The one-dimensional soft-Coulomb model of [Li–He]²⁺

Three electrons on a continuous line repel by w(r) = 1/√(r² + 1), in atomic units. Fixed nuclei of charges 3 and 2 at x = −3 and 3 attract each with v(x) = −3/√((x + 3)² + 1) − 2/√((x − 3)² + 1). E is the lowest doublet, and E′ the lowest quartet. Nuclear repulsion is not included.

Bounds, including those on v and orbital energies, are rounded outwards (lower ones down, upper ones up). Gaps come from the printed numbers.

Cutting the line at ±12 with Neumann conditions can only lower E, and v ≥ −0.465 outside. With one, two or three electrons out there, their repulsion dropped and the rest bounded as below, the energy is at least −4.570 − 0.465 = −5.035, −2.671 − 2 × 0.465 = −3.601 or −3 × 0.465 = −1.395. So a lower bound for |x| < 12 holds on the whole line, up to −5.035.

At the nuclei, v(−3) = −3 − 2/√37 = −3.329 and v(3) = −3/√37 − 2 = −2.493. Inside the cuts, orbitals 1 to 5 have energies of at least −2.671, −1.995, −1.728, −1.380, −1.146. Dropping w gives E ≥ −2 × 2.671 − 1.995 = −7.337.

A preliminary trial state gives E ≤ −6.2. Bazley's inequality w ≥ P[P(w + c)⁻¹P]⁻¹P − c holds for any projection P and shift c > 0. If P keeps the orbital products with energy under the cutoff −6.2 + 3c, all others stay at or above −6.2, and a finite matrix gives the bound. Projected singly, the pairs in the orbitals (1,1,2), even or odd under exchange, would trade means for harmonic means:
pair | number | ⟨w⟩ | 1/⟨1/(w + 0.02)⟩ − 0.02
(1,1) even | 1 | 0.791 | 0.739
(1,2) odd | 1.5 | 0.180 − 0.0004 ≈ 0.180 | 0.172
(1,2) even | 0.5 | 0.180 + 0.0004 ≈ 0.180 | 0.173
First order is about −7.337 + 0.791 + 1.5 × 0.180 + 0.5 × 0.180 ≈ −6.186. The cutoff −6.14 keeps eight doublets and gives −6.245. The best trial state's main configurations in the first eight orbitals have these uncertified weights.
orbitals | energy | in that matrix's lowest state | in the best trial state
(1,1,2) | −2 × 2.671 − 1.995 = −7.337 | 0.9893 | 0.9771
(1,1,4) | −2 × 2.671 − 1.380 = −6.722 | 0.0053 | 0.0054
(1,1,3) | −2 × 2.671 − 1.728 = −7.070 | 0.0047 | 0.0049
(1,2,5) | −2.671 − 1.995 − 1.146 = −5.812 | left out | 0.0036
(1,2,4) | −2.671 − 1.995 − 1.380 = −6.046 | left out | 0.0030
(2,3,3) | −1.995 − 2 × 1.728 = −5.451 | left out | 0.0028
(1,1,5) | −2 × 2.671 − 1.146 = −6.488 | 0.0006 | 0.0007
all others | – | 0.0001 | 0.0025

Rayleigh–Ritz with walls at ±12 gives upper bounds, and gaps are relative to w's effect, 1.13.
c | cutoff | Neumann states | lower | upper | gap | time
0.02 | −6.14 | 8 | −6.245 | −6.193 | 4.6% | 40 ms
0.2 | −5.6 | 21 | −6.228 | −6.200 | 2.5% | 40 ms
0.5 | −4.7 | 72 | −6.2154 | −6.2084 | 0.62% | 60 ms
1 | −3.2 | 322 | −6.2119 | −6.2102 | 0.15% | 0.11 s
1.5 | −1.7 | 898 | −6.21106 | −6.21050 | 0.050% | 0.54 s
So −6.21106 ≤ E ≤ −6.21050. Removing electrons in turn (the least spin is lowest, by Lieb–Mattis) leaves [Li–He]³⁺ in [−4.56934, −4.56933], costing 1.64116 to 1.64173, then [Li–He]⁴⁺ in [−2.67066, −2.67065], costing 1.89867 to 1.89869.

The same method encloses the other state.
state | bound without w (inside the cuts) | main orbitals and weight | lower | upper | minus E
lowest quartet | −6.394 | (1,2,3), 97% | −5.51642 | −5.51626 | [0.69408, 0.69480]

Moving the two nuclei gives:
distance | nuclear repulsion | that plus E | E′ − E
5 | 6w(5) = 1.1767 | [−5.2002, −5.1986] | [0.68777, 0.68975]
5.5 | 6w(5.5) = 1.0733 | [−5.2137, −5.2120] | [0.69010, 0.69216]
6 | 6w(6) = 0.986394 | [−5.22467, −5.22410] | [0.69408, 0.69480]
6.5 | 6w(6.5) = 0.9123 | [−5.2357, −5.2341] | [0.69685, 0.69892]
7.5 | 6w(7.5) = 0.7930 | [−5.2531, −5.2513] | [0.7011, 0.7041]
The total falls at each step outwards.